Ground-state bootstrap of a soft mode with two components

On the whole of ℝ², with ħ = 1, H = ½(p_x² + p_y²) + V and
  V = 2(x² + y²) + (x² + y²)² − 0.5x²y² + 0.25(x² + y²)³.
Bound the ground energy E₀ on both sides.

Bounds, including derived ones, are rounded outwards (lower ones down, upper ones up). Widths, growth factors and percentages come from the printed numbers, and keep two significant digits.

Expanded, V = 0.25x⁶ + 0.75x⁴y² + 0.75x²y⁴ + 0.25y⁶ + x⁴ + 1.5x²y² + y⁴ + 2x² + 2y². The ground state is invariant under y → −y, x → −x and (x, y) → (y, x). The partial derivatives of V are
  V_x = 1.5x⁵ + 3x³y² + 1.5xy⁴ + 4x³ + 3xy² + 4x
  V_y = 1.5x⁴y + 3x²y³ + 1.5y⁵ + 3x²y + 4y³ + 4y
Stationarity, ⟨[H, O]⟩ = 0, gives
  O = xp_x: ⟨p_x²⟩ = 1.5⟨x⁶⟩ + 3⟨x⁴y²⟩ + 1.5⟨x²y⁴⟩ + 4⟨x⁴⟩ + 3⟨x²y²⟩ + 4⟨x²⟩
So E₀ = ⟨ε⟩, with ε = x⁶ + 3x⁴y² + 3x²y⁴ + y⁶ + 3x⁴ + 4.5x²y² + 3y⁴ + 4x² + 4y².

Every state has ⟨O†O⟩ ≥ 0, and the ground state also has ⟨O†[H, O]⟩ ≥ 0, as O cannot lower its energy. For O = ∂_x + W, with a polynomial W, these are ⟨P⟩ ≥ 0 and ⟨N⟩ ≥ 0, where
  P = xV_x + W² − W_x, N = ½V_xx − 2WV_x + 0.5|∇W|², and likewise in the other variables.

From below:
  O = ∂_x + 2.4x + 0.5x³ + 0.4xy²: P₁ = 1.75x⁶ + 3.4x⁴y² + 1.66x²y⁴ + 6.4x⁴ + 4.92x²y² + 8.26x² − 0.4y² − 2.4
  O = ∂_y + 2.4y + 0.4x²y + 0.5y³: P₂ = 1.66x⁴y² + 3.4x²y⁴ + 1.75y⁶ + 4.92x²y² + 6.4y⁴ − 0.4x² + 8.26y² − 2.4
  ε − 0.5P₁ − 0.5P₂ = 0.125x⁶ + 0.47x⁴y² + 0.47x²y⁴ + 0.125y⁶ − 0.2x⁴ − 0.42x²y² − 0.2y⁴ + 0.07x² + 0.07y² + 2.4
This equals 2.39 + Σ vᵀGv, where the positive pivots of G's Gaussian elimination show that it is a sum of squares:
  v = (y², x², 1), G = [0.0126, 0.0122, −0.010335; 0.0122, 0.0126, −0.010335; −0.010335, −0.010335, 0.01], pivots ≈ 0.013, 7.9×10⁻⁴, 0.0014
  v = (xy², x³, x), G = [0.2104, 0.12975, −0.1111; 0.12975, 0.125, −0.1063; −0.1111, −0.1063, 0.09067], pivots ≈ 0.21, 0.045, 2.6×10⁻⁴
  v = (y³, x²y, y), G = [0.125, 0.1298, −0.1063; 0.1298, 0.2105, −0.1111; −0.1063, −0.1111, 0.09067], pivots ≈ 0.13, 0.076, 2.7×10⁻⁴
Hence E₀ ≥ 2.39.

From above:
  O = ∂_x + 3x: N₃ = −9x⁶ − 18x⁴y² − 9x²y⁴ − 20.25x⁴ − 13.5x²y² + 0.75y⁴ − 18x² + 1.5y² + 6.5
  O = ∂_y + 3y: N₄ = −9x⁴y² − 18x²y⁴ − 9y⁶ + 0.75x⁴ − 13.5x²y² − 20.25y⁴ + 1.5x² − 18y² + 6.5
  −ε − 0.2N₃ − 0.2N₄ = 0.8x⁶ + 2.4x⁴y² + 2.4x²y⁴ + 0.8y⁶ + 0.9x⁴ + 0.9x²y² + 0.9y⁴ − 0.7x² − 0.7y² − 2.6
This equals −2.74 + Σ vᵀGv:
  v = (y², x², 1), G = [1.556, 1.037, −0.4265; 1.037, 1.174, −0.36385; −0.4265, −0.36385, 0.14], pivots ≈ 1.6, 0.48, 0.010
  v = (x³, x), G = [0.8, −0.137; −0.137, 0.0277], pivots ≈ 0.80, 0.0042
  v = (y³, x²y, y), G = [0.8, 1.2, −0.328; 1.2, 2.4, −0.587; −0.328, −0.587, 0.153], pivots ≈ 0.80, 0.60, 0.0035
Hence E₀ ≤ 2.74.

From above:
  O = ∂_x + 1.1x + 2.4x³ + 1.9xy²: P₅ = 7.26x⁶ + 12.12x⁴y² + 5.11x²y⁴ + 9.28x⁴ + 7.18x²y² − 1.99x² − 1.9y² − 1.1
  O = ∂_x + 2.8x + 0.02x³ + 0.02xy²: N₆ = −0.06x⁸ − 0.18x⁶y² − 0.18x⁴y⁴ − 0.06x²y⁶ − 8.56x⁶ − 17.08x⁴y² − 8.52x²y⁴ − 18.8082x⁴ − 12.458x²y² + 0.7502y⁴ − 16.232x² + 1.556y² + 5.92
  O = ∂_y + 1.1y + 1.9x²y + 2.4y³: P₇ = 5.11x⁴y² + 12.12x²y⁴ + 7.26y⁶ + 7.18x²y² + 9.28y⁴ − 1.9x² − 1.99y² − 1.1
  O = ∂_y + 2.8y + 0.02x²y + 0.02y³: N₈ = −0.06x⁶y² − 0.18x⁴y⁴ − 0.18x²y⁶ − 0.06y⁸ − 8.52x⁴y² − 17.08x²y⁴ − 8.56y⁶ + 0.7502x⁴ − 12.458x²y² − 18.8082y⁴ + 1.556x² − 16.232y² + 5.92
  −ε − 0.144P₅ − 0.238N₆ − 0.144P₇ − 0.238N₈ = 0.01428x⁸ + 0.05712x⁶y² + 0.08568x⁴y⁴ + 0.05712x²y⁶ + 0.01428y⁸ − 0.00816x⁶ + 0.61168x⁴y² + 0.61168x²y⁴ − 0.00816y⁶ − 0.038516x⁴ − 0.637832x²y² − 0.038516y⁴ + 0.053048x² + 0.053048y² − 2.50112
This equals −2.504 + Σ vᵀGv:
  v = (x⁴ + 2x²y² + y⁴, y², x², 1), G = [0.01428, −0.0147, −0.0147, 0.00104; −0.0147, 0.020604, 0.013004, −0.001326; −0.0147, 0.013004, 0.020604, −0.001326; 0.00104, −0.001326, −0.001326, 0.00288], pivots ≈ 0.014, 0.0055, 0.0046, 0.0028
  v = (xy², x³, x), G = [0.52568, 0.08744, −0.167; 0.08744, 0.02124, −0.0306; −0.167, −0.0306, 0.0557], pivots ≈ 0.53, 0.0067, 0.0015
  v = (y³, x²y, y), G = [0.02124, 0.0871, −0.0306; 0.0871, 0.525, −0.167; −0.0306, −0.167, 0.0557], pivots ≈ 0.021, 0.17, 0.0013
Hence E₀ ≤ 2.504.

Give weight 1 to x and y and weight 3 to each momentum. Both conditions, for all O up to a total weight, and stationarity, for products of two such O, form a semidefinite program in the moments. Its least and greatest ⟨H⟩ bound E₀, and its duals are checked exactly. The width between the bounds is relative to the zero-point energy, E₀ − min V ≈ 2.41.

constraints | free moments | lower | upper | width | seconds
⟨V⟩ with position moments only | 5 | −0.0001 | none | — | 0.01
weight 3, without ⟨O†[H, O]⟩ ≥ 0 | 5 | 2.398 | none | — | 0.02
weight 3 (12 operators) | 7 | 2.398 | 2.499 | 0.042 | 0.04
weight 4 (21 operators) | 12 | 2.4056 | 2.40958 | 0.0017 | 0.08
weight 5 (33 operators) | 18 | 2.408590 | 2.408701 | 4.6×10⁻⁵ | 0.1
weight 6 (51 operators) | 24 | 2.40868010 | 2.40868135 | 5.2×10⁻⁷ | 0.2
weight 7 (75 operators) | 33 | 2.40868081 | 2.40868082 | 4.1×10⁻⁹ | 0.3

Trial states give E₀ ≤ 2.4111 (Hartree product) and E₀ ≤ 2.40868082 (44 oscillator states a variable). The bootstrap's upper bound passes the first at weight 4.

With constraints left out at weight 4, each bound's distance from the opposite end of the best interval, [2.40868081, 2.40868082], grows by the factor in brackets:

restriction | lower | upper
momenta appear in no product | 2.398 (×3.5) | 2.499 (×100)
no O above weight 3 mixes variables | 2.398 (×3.5) | 2.465 (×63)
⟨O†O⟩ only without momenta | 1.17 (×400) | 2.69 (×310)
⟨O†[H, O]⟩ ≥ 0 only to weight 3, stationarity kept | 2.398 (×3.5) | 2.40958 (×1.0)
⟨O†O⟩ only to weight 3 | 2.398 (×3.5) | 2.499 (×100)

The same constraints bound other means. The further columns are uncertified.

mean of | certified at weight 4 | a loose optimum at weight 3, without ⟨O†[H, O]⟩ ≥ 0 | Hartree product state
x² | [0.1810, 0.1824] | 0.1822 | 0.18
x²y² | [0.0313, 0.0331] | 0.034 | 0.033
x⁴ | [0.0934, 0.0967] | 0.09923 | 0.093
p_x² | [1.3808, 1.3850] | 1.37 | 1.39

The loose optimum has ⟨x⁴⟩/⟨x²⟩² = 2.99, while the true ratio is in [2.80, 2.96]. A Gaussian with variances 0.18 and 0.18 gives E₀ ≤ 2.4219, above the best upper bound by 0.55% of the zero-point energy. The harmonic approximation min V + ½Σω, with min V ≈ 0 and ω ≈ 2, 2, gives 2, which is provably too low.